Barta's bound for the XY model on a 14-site fragment of the kagome lattice

For 14 spins 1/2, H = Σ (−SᵢˣSⱼˣ − SᵢʸSⱼʸ) over 20 bonds: 1–3, 1–4, 2–5, 2–6, 3–4, 4–5, 4–7, 5–6, 5–7, 6–8, 7–10, 7–11, 8–12, 9–10, 9–13, 10–11, 10–13, 11–12, 11–14, 12–14. Bound the lowest energy E with total Sᶻ = 0, and the step from E to the lowest energy with Sᶻ = 1.

Bounds are rounded outwards (lower ones down, upper ones up) unless marked “about”, and the stars' minima are rounded down. Errors and the step's range come from the printed bounds.

Every exchange element is −1/2, though the graph has odd loops, so E ≥ min Hψ/ψ for any ψ > 0 on the 3432 configurations with 7 spins down. If a counts antiparallel bonds, ψ = 1 has Hψ/ψ = −0.5a. As a is at most 14 and averages 20×2×7×7/(14×13) = 140/13, −7 ≤ E ≤ −5.384.

Take ψ = tᵃ with t = 1.15. Exchanging an antiparallel bond's spins adds −½t^(the change in a) to the diagonal energy. The worst configuration at each a:
a | configurations | down spins of the worst | Hψ/ψ
14 | 296 | {1,4,5,6,9,11,12} | −½(8 + 4t⁻¹ + 2t⁻²) ≥ −6.496
13 | 516 | {1,2,4,7,8,9,12} | −½(3t + 7 + t⁻¹ + 2t⁻²) ≥ −6.416
12 | 512 | {1,2,3,7,8,10,11} | −½(4t² + t + 4 + 3t⁻¹) ≥ −6.525
11 | 692 | {1,3,6,7,8,10,11} | −½(4t² + 4t + 3) ≥ −6.445
10 | 478 | {4…9,12} | −½(5t² + 3t + 2) ≥ −6.032
9 | 452 | {4…10} | −½(t⁴ + t³ + 4t² + t + 2) ≥ −5.855
8 | 226 | {1,3,4,7,8,10,11} | −½(2t⁴ + 3t² + 2t + t⁻¹) ≥ −5.318
7 | 168 | {1,3,6,8,9,10,13} | −½(2t⁴ + 2t³ + 2t² + t) ≥ −5.168
6 | 70 | {2,4,5,7,9,10,13} | −½(2t⁴ + t³ + 2t² + t) ≥ −4.407
5 | 16 | {2,5,6,7,9,10,13} | −½(2t⁴ + t³ + 2t²) ≥ −3.832
4 | 2 | {1,3,4,7,9,10,13} | −½(2t⁴ + 2t²) ≥ −3.072
3 | 4 | {1…7} | −½(2t⁴ + t³) ≥ −2.510
So E ≥ −6.525. Raising t worsens the row a = 12, and lowering it a = 14. Numerically, those values of a hold 18% and 27% of the true state's weight.

For comparison, a star of d bonds with Sᶻ = m has its lowest level at −Δ/4 − ½√((d+1)²/4 + (Δ² − 1)m²) if |m| ≤ (d − 1)/2, where Δ = 0 is the zz coupling. Its polarized states, at Δd/4, lie higher. H is half the sum of the stars of 2, 3 and 4 bonds around every site, with the minima −½√(1.5² − 1×0.5²), −4/4 and −½√(2.5² − 1×0.5²), so E ≥ ½(−7×0.708 − 2×1 − 5×1.225) = −6.5405.

The eigenvector certifies −5.96964 ≤ E ≤ −5.96963. Barta's and Rayleigh's bounds, each optimized, with parameters counted after symmetry and errors relative to that upper end:
  tᵃ (1 parameter): −6.508 (9.0%) and −5.842 (2.1%)
  a factor per bond (9 parameters): −6.311 (5.7%) and −5.933 (0.61%)
  + pairs at distance 2 (21 parameters, 0.1 s): −6.089 (2.0%) and −5.9646 (0.084%)
  + all pairs (30 parameters, 0.2 s): −6.012 (0.71%) and −5.96904 (0.0099%)
Rayleigh's best t is about 1.262, and at its unrounded value Barta's bound is about −7.2.

With 6 spins down, such functions give [−5.926, −5.8587]. So by them alone the step lies between −5.926 + 5.96904 = 0.04304 and −5.8587 + 6.012 = 0.1533. That sector's eigenvector certifies [−5.85968, −5.85967], and the two eigenvectors narrow the difference to [0.10995, 0.10997].